Density-matrix bounds for bromine trifluoride (BrF₃) as the Br–F1 bond stretches, (4e, 4o)

The model geometry is planar C2v, with these bond lengths in Å: Br–F1 1.75; Br–F2, Br–F3 1.81. Angle: F1–Br–F2 86°. From there Br–F1 is set to r = 1.5, 1.75, 2.1, 2.5, 3, 3.5 and 4.4 Å, the pieces moving rigidly. At each point H is the Coulomb Hamiltonian of 4 electrons in the 4 natural orbitals of a ¹A₁ CASSCF/cc-pVDZ solution, with 29 inner orbitals (13 a₁, 2 a₂, 6 b₁, 8 b₂) kept full. This finite model is defined by its integrals in double precision, and its lower bounds say nothing about the continuum.

Orbitals at 1.75 Å (C2v labels; main atomic weights):
1 (a₁): σ*(Br–F2, Br–F3); F2/F3 2p 76%, Br 4p 11%
2 (a₁): σ(Br–F1); F1 2p 66%, Br 4p 24%
3 (a₁): σ*(Br–F1); Br 4p 50%, F1 2p 30%
4 (b₂): σ*(Br–F2, Br–F3); Br 4p 58%, F2/F3 2p 33%

E(r) is H's lowest singlet eigenvalue, in millihartree (mEh) from −2870.457 hartree. The correlation energy will mean its depth below the restricted Hartree–Fock solution of H that is reached from Φ, the closed-shell determinant of these orbitals with most weight in that state. How do the lower bounds hold up along this path, and do MP2 or coupled cluster fall below them?

Energy bounds are rounded outwards (lower ones down, upper ones up), and MP2, CCSD and CCSD(T) energies towards E. The bounds' gaps, and the percentages that follow, come from the printed numbers, and are rounded up where marked ≤.

⟨H⟩ is linear in the one- and two-electron density matrices (the moments), so its minimum under conditions that every state obeys is a lower bound, here certified in interval arithmetic. The minimizing moments are called the optimum. With annihilators a, occupations n = a†a and their total N, ⟨B†B⟩ ≥ 0 for any linear combination B of monomials aa (D), a†a† (Q) or a†a (G). For aaa (T1) or a†aa (T2), the three-electron terms cancel in ⟨B†B + BB†⟩ ≥ 0. The moments are spin-invariant, and obey the sum rules ⟨X(N − 4)⟩ = ⟨XS_z⟩ = 0 for X = 1 or a†a.

Full CI gives the trial state Ψ (¹A₁), which is numerically exact, so the gaps below are the lower bounds' own slack.
r | natural occupations | weight of Φ | correlation energy | E ≤
1.5 Å | 1.98 1.96 0.04 0.02 | 0.97 | 43.5 | −3.052
1.75 Å | 1.95 1.94 0.06 0.05 | 0.95 | 59.8 | −60.232
2.1 Å | 1.95 1.79 0.21 0.05 | 0.87 | 97.2 | −42.106
2.5 Å | 1.95 1.50 0.50 0.05 | 0.73 | 157 | −19.131
3 Å | 1.95 1.21 0.79 0.05 | 0.59 | 225 | −10.857
3.5 Å | 1.95 1.09 0.91 0.05 | 0.53 | 268 | −9.755
4.4 Å | 1.95 1.01 0.99 0.05 | 0.49 | 306 | −9.946

Lower bounds, with each gap as a share of the correlation energy:
r | DQ | DQG | DQG+T1 | DQG+T1+T2
1.5 Å | −13.44 (24%) | −3.110 (0.13%) | −3.063 (0.025%) | −3.053 (≤ 0.0023%)
1.75 Å | −75.59 (26%) | −60.405 (0.29%) | −60.276 (0.074%) | −60.233 (≤ 0.0017%)
2.1 Å | −54.53 (13%) | −42.455 (0.36%) | −42.231 (0.13%) | −42.107 (≤ 0.0011%)
2.5 Å | −30.04 (6.9%) | −19.481 (0.22%) | −19.290 (0.10%) | −19.132 (≤ 0.00064%)
3 Å | −22.35 (5.1%) | −11.120 (0.12%) | −10.948 (0.040%) | −10.858 (≤ 0.00045%)
3.5 Å | −22.12 (4.6%) | −9.959 (0.076%) | −9.783 (0.010%) | −9.756 (≤ 0.00038%)
4.4 Å | −23.27 (4.4%) | −10.113 (0.055%) | −9.947 (≤ 0.00033%) | −9.947 (≤ 0.00033%)
mean seconds | 0.03 | 0.05 | 0.06 | 0.1

Next is the DQG optimum, uncertified. An eigenvalue is the least value of a condition's mean square over B with coefficients of norm 1 (– if above −10⁻⁵).
r | DQG gap | largest difference from Ψ's occupations | T1 eigenvalue | T2 eigenvalue | gap closed by T1
1.5 Å | 0.058 | 0.0001 | −0.00010 | −0.00019 | 81%
1.75 Å | 0.173 | 0.0004 | −0.00029 | −0.00059 | 75%
2.1 Å | 0.349 | 0.0010 | −0.00066 | −0.0018 | 64%
2.5 Å | 0.350 | 0.0012 | −0.00093 | −0.0040 | 55%
3 Å | 0.263 | 0.0010 | −0.0019 | −0.0062 | 65%
3.5 Å | 0.204 | 0.0008 | −0.0024 | −0.0063 | 86%
4.4 Å | 0.167 | 0.0006 | −0.0029 | −0.0050 | 99.4%

At 1.75 Å, Ψ has the leading weights |2200⟩ 0.949, |2020⟩ 0.027, |0202⟩ 0.021 (digits are occupations of that point's natural orbitals, in order). The DQG optimum violates T1, for example on orbitals 1 [σ*(Br–F2, Br–F3)], 2 [σ(Br–F1)] and 4 [σ*(Br–F2, Br–F3)]. Take B₁ = a₄↑a₂↓a₂↑ and B₂ = a₄↑a₁↓a₁↑ (braces are anticommutators).
rounded mean of | Ψ | DQG
{B₁†, B₁} = n₂↑n₂↓n₄↑ + (1−n₂↑)(1−n₂↓)(1−n₄↑) = 1 − n₂↑ − n₂↓ − n₄↑ + n₂↑n₂↓ + n₂↑n₄↑ + n₂↓n₄↑ | 0.04702 | 0.04807
{B₂†, B₂} = n₁↑n₁↓n₄↑ + (1−n₁↑)(1−n₁↓)(1−n₄↑) | 0.00018 | 0.00015
{B₁†, B₂} = [n₄↑ + (1−n₄↑)]a†₂↑a†₂↓a₁↓a₁↑ = a†₂↑a†₂↓a₁↓a₁↑ | 0.00289 | 0.00425
In the last column the cross term's size exceeds the Cauchy–Schwarz limit √(0.04807×0.00015) = 0.00269. For B = B₁ − 8B₂, ⟨B†B + BB†⟩ = 0.04807 + 64×0.00015 − 16×0.00425 = −0.01033, against 0.01230 in Ψ. Alone, this 2×2 block gives E ≥ −60.374, closing 18% of the gap.

At 2.5 Å, where the DQG gap is largest in mEh, Ψ has the leading weights |2200⟩ 0.731, |2020⟩ 0.245, |0202⟩ 0.018. The DQG optimum violates T1, for example on orbitals 1 [σ*(Br–F2, Br–F3)], 3 [σ*(Br–F1)] and 4 [σ*(Br–F2, Br–F3)]. Take B₁ = a₄↑a₃↓a₃↑ and B₂ = a₄↑a₁↓a₁↑.
rounded mean of | Ψ | DQG
{B₁†, B₁} = n₃↑n₃↓n₄↑ + (1−n₃↑)(1−n₃↓)(1−n₄↑) = 1 − n₃↑ − n₃↓ − n₄↑ + n₃↑n₃↓ + n₃↑n₄↑ + n₃↓n₄↑ | 0.73655 | 0.72541
{B₂†, B₂} = n₁↑n₁↓n₄↑ + (1−n₁↑)(1−n₁↓)(1−n₄↑) | 0.00003 | 0.00001
{B₁†, B₂} = [n₄↑ + (1−n₄↑)]a†₃↑a†₃↓a₁↓a₁↑ = a†₃↑a†₃↓a₁↓a₁↑ | −0.00466 | −0.01485
In the last column the cross term's size exceeds the Cauchy–Schwarz limit √(0.72541×0.00001) = 0.00269. For B = B₁ + 31B₂, ⟨B†B + BB†⟩ = 0.72541 + 961×0.00001 − 62×0.01485 = −0.18568, against 0.47646 in Ψ. Alone, this 2×2 block gives E ≥ −19.455, closing 7.4% of the gap.

That optimum also violates T2, for example on orbitals 1 [σ*(Br–F2, Br–F3)], 2 [σ(Br–F1)] and 3 [σ*(Br–F1)]. Take B₁ = a†₃↓a₂↓a₂↑, B₂ = n₁↑a₃↑ and B₃ = n₃↓a₃↑, with {B₁†, B₂} = 0.
rounded mean of | Ψ | DQG
{B₁†, B₁} = n₂↑n₂↓(1−n₃↓) + (1−n₂↑)(1−n₂↓)n₃↓ = n₃↓ + n₂↑n₂↓ − n₂↑n₃↓ − n₂↓n₃↓ | 0.9996 | 0.9997
{B₂†, B₂} = n₁↑n₃↑ + n₁↑(1−n₃↑) | 0.9764 | 0.9758
{B₃†, B₃} = n₃↑n₃↓ + (1−n₃↑)n₃↓ | 0.2512 | 0.2513
{B₁†, B₃} = a†₂↑a†₂↓a₃↓a†₃↓a₃↓a₃↑ = a†₂↑a†₂↓a₃↓a₃↑ | −0.4335 | −0.4333
{B₂†, B₃} = n₁↑n₃↑n₃↓ + n₁↑(1−n₃↑)n₃↓ = n₁↑n₃↓ | 0.2455 | 0.2508
For B = 5B₁ − 3B₂ + 12B₃, the last column gives ⟨B†B + BB†⟩ = 25×0.9997 + 9×0.9758 + 144×0.2513 − 120×0.4333 − 72×0.2508 = −0.0917, against 0.2544 in Ψ. Alone, this 3×3 block gives E ≥ −19.466, closing 4.3% of the gap.

At 4.4 Å, Ψ has the leading weights |2200⟩ 0.495, |2020⟩ 0.481, |0202⟩ 0.012. The DQG optimum violates T1, for example on orbitals 1 [σ*(Br–F2, Br–F3)], 2 [σ(Br–F1)], 3 [σ*(Br–F1)] and 4 [σ*(Br–F2, Br–F3)]. Take B₁ = a₄↑a₂↓a₁↑ and B₂ = a₄↑a₃↑a₁↓.
rounded mean of | Ψ | DQG
{B₁†, B₁} = n₁↑n₂↓n₄↑ + (1−n₁↑)(1−n₂↓)(1−n₄↑) = 1 − n₁↑ − n₂↓ − n₄↑ + n₁↑n₂↓ + n₁↑n₄↑ + n₂↓n₄↑ | 0.0001 | 0.0000
{B₂†, B₂} = n₁↓n₃↑n₄↑ + (1−n₁↓)(1−n₃↑)(1−n₄↑) | 0.0001 | 0.0000
{B₁†, B₂} = [n₄↑ + (1−n₄↑)]a†₁↑a†₂↓a₃↑a₁↓ = a†₁↑a†₂↓a₃↑a₁↓ | 0.0001 | 0.0010
In the last column B₁ has a mean square of about zero, which by Cauchy–Schwarz leaves no room for such a cross term. For B = B₁ − B₂, ⟨B†B + BB†⟩ = 0.0000 + 0.0000 − 2×0.0010 = −0.0020, against 0.0000 in Ψ. Alone, this 2×2 block gives E ≥ −10.109, closing 2.4% of the gap.

MP2, CCSD (iterated from the CISD amplitudes) and CCSD(T) are floating-point values for the same H, on the restricted Hartree–Fock solution that Φ relaxes to. A value below a lower bound is marked with the first rung that shows it. Unmarked values lie above E.
r | HOMO–LUMO gap (hartree) | MP2 | CCSD | CCSD(T)
1.5 Å | 0.79 | 10.7 | −3.036 | −3.054 < DQG+T1+T2
1.75 Å | 0.76 | −38.8 | −60.177 | −60.244 < DQG+T1+T2
2.1 Å | 0.53 | −0.9 | −41.922 | −42.168 < DQG+T1+T2
2.5 Å | 0.37 | 50.8 | −18.78 | −19.40 < DQG+T1
3 Å | 0.25 | 73.2 | −10.43 | −11.45 < DQG
3.5 Å | 0.19 | 53.1 | −9.31 | −10.47 < DQG
4.4 Å | 0.13 | −29.8 < DQ | −9.48 | −10.70 < DQG
CCSD(T) is below this H's exact energy at 1.5 Å, 1.75 Å, 2.1 Å, 2.5 Å, 3 Å, 3.5 Å and 4.4 Å, at 4.4 Å by at least −9.947 − (−10.70) = 0.753 mEh (0.25% of the correlation energy). MP2 is below this H's exact energy at 4.4 Å, by at least −9.947 − (−29.8) = 19.853 mEh (6.5% of the correlation energy).

One point's lower bound and another's upper bound enclose E(4.4 Å) − E(1.75 Å), which the trial energies put at 50.286.
conditions | at least | at most | width over that
DQG | −10.113 − (−60.232) = 50.119 | −9.946 − (−60.405) = 50.459 | 0.68%
DQG+T1 | −9.947 − (−60.232) = 50.285 | −9.946 − (−60.276) = 50.33 | 0.089%
DQG+T1+T2 | −9.947 − (−60.232) = 50.285 | −9.946 − (−60.233) = 50.287 | 0.0040%
DQ proves that 1.75 Å is the lowest of these points in this orbital space.